Two proposed lower bounds for one electron and charges 1 and 1/2 at R = 1.1

In atomic units and in the continuum, h = −∇²/2 − 1/r₁ − 1/(2r₂), with the centres fixed 1.1 apart. E is its lowest level.
Test these claims.
(a) exp(−r₁ − r₂/2) has the local energy −5/8 − (1/2)·cos θ, with θ the angle at the electron. Where r₁ = r₂ = 1.1, θ = 60°, and the electron is mostly closer, so E ≥ −5/8 − 1/4.
(b) The 1s orbital of the first centre is that atom's exact ground state, so perturbing it to first order gives E ≥ −1/2 − (1/2)·(1 − 2.1·e^(−2.2))/1.1.

Final and intermediate bounds are rounded outwards (lower ones down, upper ones up) unless marked otherwise, with their coefficients and those of P rounded in the safe direction. The gap comes from the printed bounds.

1. A bound that holds. Put ξ = (r₁ + r₂)/1.1, η = (r₂ − r₁)/1.1, x = (1 − η)/2 and ψ = (ξ + c)^σ·e^(βη − pξ)P(x), with σ = 1.65/(2p) − 1. Then hψ/ψ + 2p²/1.1² = (GP/P − f)/(2r₁r₂), where y = 1/(ξ + c),
f = σ[2pc + σ + 1 − 2(p(c² − 1) + cσ)y + (σ − 1)(c² − 1)y²] and GP = x(1 − x)(4(p² − β²)P + 4βP′ − P″) + (1 − 2x)((2β − 0.55)P − P′).
By Barta's inequality, P > 0 and GP ≥ P·max f prove that h is at least −2p²/R², with R the distance between the centres. P comes from the power series, and a polynomial is nonnegative on [0, 1] if its coefficients' running sums are.
At p = 0.743, σ = 1.65/1.486 − 1 ≈ 0.11036, and c = 0.94 gives f ≤ 0.2768 − 0.0038y + 0.0115y² ≤ 0.2779 for 0 < y ≤ 1/1.94.
With β = 0.3, P = 1 − 0.228x + 0.267x² + 0.023x³ has GP − 0.2779P = 0.0001 + 0.0025572x + 0.001766012x² + 0.60091532x³ − 0.536059824x⁴ − 0.042508508x⁵, with running sums 0.0001, 0.0026572, 0.004423212, 0.605338532, 0.069278708, 0.0267702.
So E ≥ −2·0.743²/1.1² ≥ −0.9125.

2. A trial state. Take e^(−0.7ξ)Y with Y = 1 + 0.3η + 0.1η². The volume element is (ξ² − η²)dξ dη. So for charges Z₁ and Z₂ and a decay rate w in ξ, ⟨h⟩ = 2⟨w²(ξ² − 1) + (1 − η²)Y′²/Y² − R(Z₁ + Z₂)ξ − R(Z₁ − Z₂)η⟩/(R²⟨ξ² − η²⟩), with separate averages over ξ and η. The weight e^(−1.4ξ) on ξ > 1 gives ⟨ξ⟩ = 12/7 and ⟨ξ²⟩ = 169/49. Also
Y² = 1 + 0.6η + 0.29η² + 0.06η³ + 0.01η⁴ and (1 − η²)Y′² = 0.09 + 0.12η − 0.05η² − 0.12η³ − 0.04η⁴.
The weight Y² has mean 412/375 on |η| < 1, and gives ⟨η⟩ = 159/824, ⟨η²⟩ = 1031/2884 and ⟨(1 − η²)Y′²/Y²⟩ = 49/824. So
⟨h⟩ ≈ 2(0.7²·2.449 + 0.059466 − 1.65·1.7143 − 0.55·0.19296)/(1.1²(3.4490 − 0.35749)), and ⟨h⟩ ≤ −0.8956.

3. The claims.
(a) comes to −0.875, and is false: the trial state lies at least 0.0206 below it. Barta's bound needs the least local energy anywhere, however unlikely the place. On the axis beyond either centre θ = 0, which gives −9/8.
(b) comes to −0.8488 (rounded down), and is false: the trial state lies at least 0.0468 below it. E is concave in the second charge, so its tangent is an upper bound.

Result: −0.9125 ≤ E ≤ −0.8956. The gap is 1.9% of the trial state's total binding, 0.8956.